TM gap above band 5 of a rectangular photonic crystal of round rods, with plane group p2mm

Light in the plane of an infinite crystal obeys −∇²E = (2πν)² εE, for the field perpendicular to the plane, where ν is 1 over the vacuum wavelength. The cell is spanned by perpendicular vectors of lengths 1 and 0.8. With centres in fractional coordinates, ε = 12 in a disc of radius 0.1 centred at (0, 0); ε = 12 in discs of radius 0.07 centred at (1/4, 1/4), (1/4, 3/4), (3/4, 1/4) and (3/4, 3/4); and ε = 1 elsewhere. Bound max ν₅(k) and min ν₆(k) over the Brillouin zone.

Bounds, including that on |k|, are rounded outwards (lower ones down, upper ones up). So are the percentages that bound gap/midgap, which come from the printed bounds on ν.

Wave vectors are listed in the reciprocal basis, so exp(2πi G·r) is periodic for integers G = (h, j), and |G|² = h² + 1.5625j². The discs fill f = π×0.1²/0.8 ≈ 0.03927 and 4×π×0.07²/0.8 ≈ 0.07697 of the cell. So ε has mean 2.279 and Fourier coefficients 11 × Σ f F S, where F = 2J₁(x)/x at x = 2π|G| × radius, and S is the mean of exp(−2πi G·r) over the centres. These are the first few, with each entry calculated from unrounded values:

G | G² | x | F | S | coefficient
(1, 0) | 1 | 0.63, 0.44 | 0.951, 0.976 | 1, 0 | 0.411
(0, 1) | 1.5625 | 0.79, 0.55 | 0.925, 0.963 | 1, 0 | 0.400
(1, 1) | 2.5625 | 1.01, 0.70 | 0.879, 0.939 | 1, 0 | 0.380
(2, 0) | 4 | 1.26, 0.88 | 0.815, 0.906 | 1, −1 | −0.415
(2, 1) | 5.5625 | 1.48, 1.04 | 0.749, 0.871 | 1, 0 | 0.324
(0, 2) | 6.25 | 1.57, 1.10 | 0.722, 0.856 | 1, −1 | −0.413
(1, 2) | 7.25 | 1.69, 1.18 | 0.682, 0.835 | 1, 0 | 0.295

Write [g] for a function's matrix in the kept plane waves. Ritz's method, with [ε], gives upper bounds. By Cauchy–Schwarz, multiplication by a positive g is at least the operator that is [1/g]⁻¹ on those waves and 0 on the rest. Apply that to g = c − ε, with a constant c > 12. The omitted waves then decouple and see ε = c. So replacing [ε] by c − [1/g]⁻¹ gives lower bounds, so long as each omitted wave has |k + G|² ≥ cν².

Symmetry and time reversal leave 1/4 of the zone, a quadrilateral with corners Γ = (0, 0), X = (1/2, 0), Y = (0, 1/2) and S = (1/2, 1/2). There |k| ≤ 0.801, so c = (least omitted |G| − 0.801)²/1.13², rounded down, serves up to ν = 1.13. Where a coarse search puts the edges:

waves | next G² | c | ν₅ at Γ | ν₆ at Y | time
15 | 6.25 | 2.26 | ≤ 0.800, no lower bound | ≤ 1.094, no lower bound | 2 ms
47 | 18.0625 | 9.31 | ≤ 0.745, no lower bound | ≤ 1.055, no lower bound | 4 ms
133 | 55.0625 | 34.3 | [0.713, 0.728] | [0.989, 1.012] | 26 ms
353 | 140.5625 | 95.7 | [0.7235, 0.7269] | [1.0032, 1.0070] | 0.2 s

With 353 waves, the symmetry points and corners have:

k | vacuum ν² | ν₅ | ν₆
Γ | 0, 1 (×2), 25/16 (×2), 41/16 (×4) | [0.723, 0.727] | [1.023, 1.026]
X | 1/4 (×2), 29/16 (×4) | [0.696, 0.700] | [1.039, 1.044]
Y | 0.39 (×2), 1.39 (×4) | [0.654, 0.657] | [1.003, 1.007]
S | 0.64 (×4), 2.64 (×4) | [0.717, 0.720] | [1.040, 1.045]

The quadratic form is convex in k. So on a triangle, the top Ritz value in the centre's five lowest states is greatest at a corner, and bounds ν₅ from above. Five triangles give ν₅ ≤ 0.7554:

corners | its ν there
Γ, (0, 1/4), (1/4, 1/4) | 0.7464, 0.7060, 0.7081
Γ, X, (1/4, 1/4) | 0.7491, 0.7167, 0.7150
(0, 1/4), Y, (1/4, 1/4) | 0.7066, 0.6745, 0.7139
(1/4, 1/4), Y, S | 0.7098, 0.6888, 0.7476
(1/4, 1/4), X, S | 0.7088, 0.7554, 0.7456

For ν₆, take the lower-bound form, replace it by its tangent in k at the centre, and add a large penalty, of rank five, on its own five lowest states there. The least eigenvalue is then at most ν₆², and concave in k, so it's least at a corner. Five triangles give ν₆ ≥ 0.9677:

corners | its ν there
Γ, (0, 1/4), (1/4, 1/4) | 0.9949, 1.0070, 1.0109
Γ, X, (1/4, 1/4) | 0.9720, 1.0076, 1.0171
(0, 1/4), Y, (1/4, 1/4) | 1.0062, 0.9838, 1.0137
(1/4, 1/4), Y, S | 1.0166, 0.9677, 1.0229
(1/4, 1/4), X, S | 1.0192, 1.0074, 1.0170

Now bisect the worst cell repeatedly, each half keeping its parent's bound if that is better.

triangles | max ν₅ ≤ | min ν₆ ≥ | gap/midgap ≥ | time
2 + 2 | 0.8008 | 0.9173 | 13.5% | 0.2 s
5 + 5 | 0.7554 | 0.9677 | 24.6% | 0.5 s
20 + 20 | 0.7280 | 1.0026 | 31.7% | 2.2 s
80 + 80 | 0.7269 | 1.0032 | 31.9% | 9.6 s

So 0.7269 < ν < 1.0032 has no TM mode. Conversely ν₅ ≥ 0.7235 at Γ and ν₆ ≤ 1.0070 at Y, which encloses both edges and limits the ratio to 32.8%. Before rounding, the cutoff's uncertainty in those two levels makes up nearly all of the enclosures' combined width. Those two Ritz states hold 90% and 58% of their electric energy where ε = 12.

TE modes fill this gap: band 2 runs from below 0.466 at X to above 0.825 at Γ and band 4 runs from below 0.747 at S to above 1.108 at X.

With 147 waves and other sizes:

radius | max ν₅ | min ν₆
0.085, 0.055 | [0.804, 0.840] | [1.059, 1.074]
0.095, 0.065 | [0.734, 0.760] | [1.013, 1.046]
0.105, 0.075 | [0.678, 0.700] | [0.943, 0.975]
0.115, 0.085 | [0.643, 0.659] | [0.876, 0.905]

Raising ε anywhere lowers every frequency, so 0.84 < ν < 0.876 stays free of TM modes even if each radius errs independently by up to 0.015.